Weighted clusters for the spin-1/2 Heisenberg model on a six-coordinated trigonal net, J = (0.4, −0.5, 1)

Spins 1/2 sit on an infinite six-coordinated trigonal net. Its 3D cell has three sites (A1 to A3), and A2(−1,−1,0) is A2 shifted by (−1,−1,0) cells. Each cell's nine bonds form three symmetry classes:
class 1, J₁ = 0.4: A1–A2(−1,−1,0), A1–A3(−1,0,0), A2–A3(0,1,1) (making chains)
class 2, J₂ = −0.5: A1–A2, A1–A3(0,0,1), A2–A3 (making chains)
class 3, J₃ = 1: A1–A2(0,0,1), A1–A3, A2–A3(0,0,1) (making chains)
H = Σ J Sᵢ·Sⱼ counts each bond once, with ħ = 1. Bound the ground-state energy per site, e.

Bounds are rounded outwards (lower ones down, upper ones up). Unless stated otherwise, gaps and percentages come from the printed numbers.

Let c₁, c₂, c₃ be the means of ⟨S·S⟩ over each class. Then e = 0.4 c₁ − 0.5 c₂ + c₃. Adding angular momenta shows −c₂ ≥ −1/4 on a bond, 2c₃ ≥ −1 on a two-arm star (A1, A3, A2(0,0,1)) and c₁ + 2c₃ ≥ −5/4 on a three-arm star (A1, A3, A2(0,0,1), A3(−1,0,0)). Multiplying by 0.5, 0.1 and 0.4 and summing gives e ≥ −0.7250.

Any state bounds e from above. These repeat a unit along the given cell vectors, perhaps with commuting or disjoint gates on top, so that interval arithmetic can evaluate them on the infinite lattice.
optimized unit | repeated by | e ≤
nine unentangled spins | (1,1,3) (1,0,0) (0,1,0) | −0.3207
nine spins with 27 commuting gates exp(−iθSᶻSᶻ), one a bond, in local axes | (1,1,3) (1,0,0) (0,1,0) | −0.4429
one 9-site cluster | (1,1,3) (1,0,0) (0,1,0) | −0.4364
two 9-site clusters joined by two 4-site gates | (1,2,1) (1,0,1) (1,0,−2) | −0.4486

For Anderson's cluster bound, spread one cell's total couplings, 1.2 for c₁, −1.5 for c₂ and 3 for c₃, over the matching terms in a cluster, to make an operator W. Averaged over its symmetry copies, ⟨W⟩ = 3e in the ground state, so e ≥ λ/3 for its lowest eigenvalue λ. The weights can be tuned, and other terms added with weights that cancel over equivalent places, since neither changes that average. These are six of 47 clusters tried with tuned weights, each the best trade-off of bound and simplicity in its size range, except IV, picked as a weaker contrast:
I, A1 with its six neighbours: A1, A2, A3(0,0,1), A3, A2(0,0,1), A3(−1,0,0), A2(−1,−1,0)
II, A1 with its six neighbours and two further sites: A1, A2, A3(0,0,1), A3, A2(0,0,1), A3(−1,0,0), A2(−1,−1,0), A2(0,0,−1), A3(0,0,2)
III, A1 with its six neighbours and four further sites: A1, A2, A3(0,0,1), A3, A2(0,0,1), A3(−1,0,0), A2(−1,−1,0), A1(0,0,1), A1(0,0,−1), A2(0,0,−1), A3(0,0,2)
IV, a hexagon with six of its 18 neighbours: A1, A2, A3(0,1,1), A1(0,1,0), A2(−1,0,0), A3(−1,0,0), A3, A1(−1,0,0), A2(0,1,0), A3(0,0,1), A1(−1,0,−1), A2(0,1,1)
V, A1 with its six neighbours and six further sites: A1, A2, A3(0,0,1), A3, A2(0,0,1), A3(−1,0,0), A2(−1,−1,0), A1(0,0,1), A1(0,0,−1), A2(0,0,−1), A3(0,0,2), A2(0,−1,0), A3(0,1,1)
VI, a class-2 bond with its eight neighbours and four further sites: A1, A2, A3, A3(0,0,1), A1(0,0,−1), A2(0,0,1), A3(−1,0,0), A3(0,1,1), A1(1,1,0), A2(−1,−1,0), A1(0,0,1), A2(0,0,−1), A3(0,0,−1), A3(0,0,2)

The table has certified lower bounds on e, with the number of free weights in brackets. The gap is from a row's best bound to the best trial state's energy, relative to that energy's magnitude, 0.4486.
cluster | sites | bonds by class | equal weights | tuned weights | added pair terms | added four-site terms | gap | seconds
I | 7 | 2+4+3 | −0.6659 | −0.5691 (2) | none free | none free | 27% | <0.1
II | 9 | 2+4+5 | −0.7015 | −0.5612 (3) | −0.5606 (5) | −0.5598 (11) | 25% | 0.1
III | 11 | 2+8+7 | −0.6741 | −0.5595 (6) | −0.5509 (13) | −0.5473 (109) | 22% | 18
IV | 12 | 3+9+6 | −0.7906 | −0.7864 (1) | none free | none free | 75% | 0.4
V | 13 | 4+8+7 | −0.6259 | −0.5593 (7) | −0.5454 (21) | not run | 22% | 3
VI | 14 | 4+9+8 | −0.6378 | −0.5573 (8) | −0.5451 (26) | not run | 22% | 5
On VI, tuned weights close 43% of the gap from −0.6378 and added pair terms 6.4%. The 11 sites of III beat the 12 of IV by 0.2391.

Number the sites of VI from 1 to 14. Each row's terms share its weight evenly.
for | terms | equal weight | mean in a ground state of that W | tuned weight
c₁ | 1–7, 2–8 | 0.6 | −0.433 | 0.6
c₁ | 1–10, 2–9 | 0.6 | −0.433 | 0.6
c₂ | 1–2 | −1/6 | 0.057 | −0.35
c₂ | 1–4, 2–3 | −1/3 | 0.009 | −0.58
c₂ | 3–5, 4–6 | −1/3 | 0.046 | −0.33
c₂ | 5–12, 6–11 | −1/3 | −0.048 | −0.17
c₂ | 11–14, 12–13 | −1/3 | 0.055 | −0.07
c₃ | 1–3, 2–4 | 0.75 | −0.226 | 1.29
c₃ | 1–6, 2–5 | 0.75 | −0.234 | 1.28
c₃ | 3–12, 4–11 | 0.75 | −0.682 | 0.22
c₃ | 5–13, 6–14 | 0.75 | −0.677 | 0.21
Equal weights let c₃ be −0.682 on 3–12 but −0.226 on the equivalent 1–3. Tuning gives these two terms the weights 0.11 and 0.65, and both means become −0.439 in a mixture of the tuned W's lowest states. For total Sᶻ = 0, 1, 2, 3, 4, W's lowest levels are −1.6718, −1.6718, −1.6336, −1.5998, −1.5391, and no other sector goes below the least of them. With these rounded weights, interval Cholesky factorization proves W ≥ −1.6718, so e ≥ −0.5573.

That optimum still tells apart operators that the lattice makes equivalent. Added terms equalize the sets (a), (b) and (c) in turn, each the best of up to four tried, using four of the 18 further free weights.
set | added terms | mean just before its turn | weight
(a) | S·S on 5–7, 6–8 | 0.038 | −0.186
(a) | S·S on 7–10, 8–9 | 0.250 | 0.204
(a) | S·S on 9–12, 10–11 | 0.031 | −0.018
(b) | S·S on 1–9, 2–10 | 0.042 | −0.115
(b) | S·S on 3–8, 4–7 | 0.083 | 0.115
(c) | S·S on 1–8, 2–7 | −0.080 | 0.062
(c) | S·S on 3–9, 4–10 | −0.097 | −0.062
The eleven earlier weights are now 0.61, 0.59, −0.336, −0.53, −0.322, −0.222, −0.09, 1.236, 1.286, 0.215, 0.263. With this rounding, W ≥ −1.6376, so e ≥ −0.5459, a gain of 0.0114. With unrounded weights, the three steps bring 93%, 5% and 2% of the gain. The table's −0.5451 comes from a separate certificate, with all 26 free weights tuned to seven decimals.

The best lower bound is the table's entry for VI with added pair terms, whose certificate isn't printed. So −0.5451 ≤ e ≤ −0.4486, which is 0.1279 to 0.2244 below the unentangled state's −0.3207. Diagonalizing 18 sites with periods (1,2,1) (1,0,2) (1,0,−1) gives an uncertified −0.4295, which the upper bound rules out for the infinite lattice.
uncertified mean | optimum of cluster VI | best trial state | difference × coefficient in e
c₁ | −0.2450 | −0.0854 | 0.0638
c₂ | 0.0185 | 0.0218 | −0.0017
c₃ | −0.4377 | −0.4036 | 0.0341
The last column adds up to 0.0962, which differs from cluster VI's gap of 0.0965 owing to rounding.

Retuning cluster V, without added terms, at other values of J₁ gives these bounds, beside its uncertified means:
J₁ | e ≥ | c₁ | c₂ | c₃
−0.2 | −0.4955 | 0.15 | 0.02 | −0.46
0 | −0.4715 | −0.01 | 0.02 | −0.46
0.2 | −0.5093 | −0.22 | 0.02 | −0.46
0.6 | −0.6191 | −0.32 | 0.03 | −0.41
0.8 | −0.6861 | −0.35 | 0.03 | −0.39
1.2 | −0.8382 | −0.41 | 0.04 | −0.33
Used as a trial state at another J₁, the original ground state has energy e + (c₁)(J₁ − 0.4), which can't be below that row's bound. Since e ≤ −0.4486, J₁ = 1.2 gives c₁ ≥ (−0.8382 + 0.4486)/0.8 ≥ −0.487 and J₁ = 0 gives c₁ ≤ (−0.4715 + 0.4486)/(−0.4) ≤ 0.058.